20 + 7 unequal charges on the sphere S² with the logarithmic repulsion −ln r

27 classical particles lie on the unit sphere in ℝ³: 20 of kind A with charge q = 1 and 7 of kind B with charge q = 6. A pair at chord distance r has the energy qq′ times −ln r. Enclose the lowest total energy E₀.

Bounds are rounded outwards (lower ones down, upper ones up). Unless stated otherwise, gaps come from the printed bounds.

With t = x·y = 1 − r²/2, two unit charges have f(t) = −½ ln(2 − 2t). The zonal polynomials of S² are P₁ = t, P₂ = (3t² − 1)/2, P₃ = (5t³ − 3t)/2, P₄ = (35t⁴ − 30t² + 3)/8, … By the addition theorem, Σ_ij z_i z_j P_k(t_ij) ≥ 0 for any weights z.

First take z = q. Then any h = Σ c_k P_k ≤ f with c₁, c₂, … ≥ 0 gives E₀ ≥ [3844c₀ − 272h(1)]/2, as Σq = 62 and Σq² = 272. That is the Delsarte–Yudin problem for M = 961/68 ≈ 14.132 equal particles. If their low multipoles vanished, a particle's partners would have Σ t^j = M⟨t^j⟩ − 1, with the uniform average ⟨t^j⟩, that is −1, 3.7108, −1, 1.8265, −1, 1.0189, … The best h of degree m touches f at the nodes t of their Gauss or Radau rule, with weights w, and proves 136 Σ w f. The table uses the unrounded t and w.
m | t (w) | f(t) | lower bound
1 | −0.076 (13.13) | −0.3833 | −685
2 | −1 (3.22), 0.223 (9.92) | −0.6931, −0.2201 | −600.1
3 | −0.625 (6.29), 0.428 (6.85) | −0.5894, −0.06737 | −566.6
4 | −1 (1.31), −0.398 (6.25), 0.503 (5.57) | −0.6931, −0.5140, 0.002726 | −558.7
5 | −0.853 (2.66), −0.259 (5.41), 0.528 (5.06) | −0.6550, −0.4619, 0.02891 | −557.0

A single h touches f at the same t for all pairs, whatever their charges. Instead give pairs of the kinds a and b their own h_ab = c_ab + Σ G_k[a, b] P_k ≤ f. If the matrices G_k are positive semidefinite, each multipole term T_k = ½ Σ_ij q_i q_j G_k[a_i, a_j] P_k(t_ij) is nonnegative, and E is a constant plus Σ_pairs qq′(f − h_ab) + Σ T_k. A certificate of degree 4, checked in interval arithmetic, is
h_AA = −0.23125 + 0.6803 P₁ + 0.3069 P₂ + 0.1653 P₃ + 0.0768 P₄
h_AB = −0.23435 + 0.6413 P₁ + 0.2559 P₂ + 0.1045 P₃ + 0.0311 P₄
h_BB = −0.24674 + 0.6046 P₁ + 0.2134 P₂ + 0.0679 P₃ + 0.0126 P₄
The G_k pass an exact positivity test, with determinants 4.4×10⁻⁵, 7.7×10⁻⁶, 0.00030, 4.7×10⁻⁷. The constant is qq′c_ab for each pair, less ½q² Σ_k G_k[a, a] for each particle:
E₀ ≥ 190 × (−0.23125) + 840 × (−0.23435) + 756 × (−0.24674) − 10 × 1.2293 − 126 × 0.8985 = −552.83094.

Semidefinite programs give the best certificates. The middle columns are the dual optimum's nearest shell with at least 0.05 partners, as t (partners), and are uncertified.
degree | A around A | A around B | B around B | lower bound | seconds
1 | 0.04 (19) | −0.046 (20) | −0.139 (6) | −684 | 0.04
2 | 0.385 (15.66) | 0.264 (14.33) | 0.125 (4.74) | −597.7 | 0.07
4 | 0.736 (10.11) | 0.541 (6.67) | 0.329 (3.5) | −552.75 | 0.1
6 | 0.834 (6.02) | 0.587 (6.45) | 0.315 (3.41) | −547.39 | 0.2
9 | 0.876 (4.04) | 0.648 (4.77) | 0.337 (3.14) | −544.839 | 0.3
15 | 0.886 (2.68) | 0.659 (5.87) | 0.341 (2.22) | −544.544 | 0.5
24 | 0.886 (2.71) | 0.659 (5.83) | 0.342 (2.24) | −544.543 | 0.8

The best of 800 numerical descents (point group C1) has its nearest pairs in these ranges (up to four in a row).
pairs | t (partners) | energy of all such pairs
A around A | 0.92 to 0.79 (2.7), 0.71 to 0.53 (2), 0.43 to 0.31 (1.2), 0.25 to −0.19 (5.6) | −42.7084
A around B | 0.69 to 0.61 (5.86), 0.45 (0.14), 0.37 to 0.11 (3.71), 0.03 (0.14) | −213.6634
B around B | 0.35 to 0.29 (2.29), −0.03 to −0.07 (0.86), −0.13 to −0.14 (0.57), −0.48 to −0.49 (0.57) | −288.0563
So −544.543 ≤ E₀ ≤ −544.428. Relative to the correlation energy (the 199.5 saved over random positions), the gap is 6.3% with a single h of degree 5, and with matrices 70% at degree 1, 27% at 2, 4.2% at 4, 1.5% at 6, 0.21% at 9, 0.058% at 15 and 0.058% at 24.

From unrounded values, the last gap comes from f − h on AB pairs (22%), f − h on AA pairs (20%), T₁₁ (9%), f − h on BB pairs (6%) and other terms, each no larger (43% in all). In the degree-24 certificate, the top eigenvectors of G₁, G₂, …, times the charges, weight a B 5.51, 4.59, 3.37, 2, 0.67, −0.45, −1.21, −1.49 times as much as an A, against the charge ratio 6.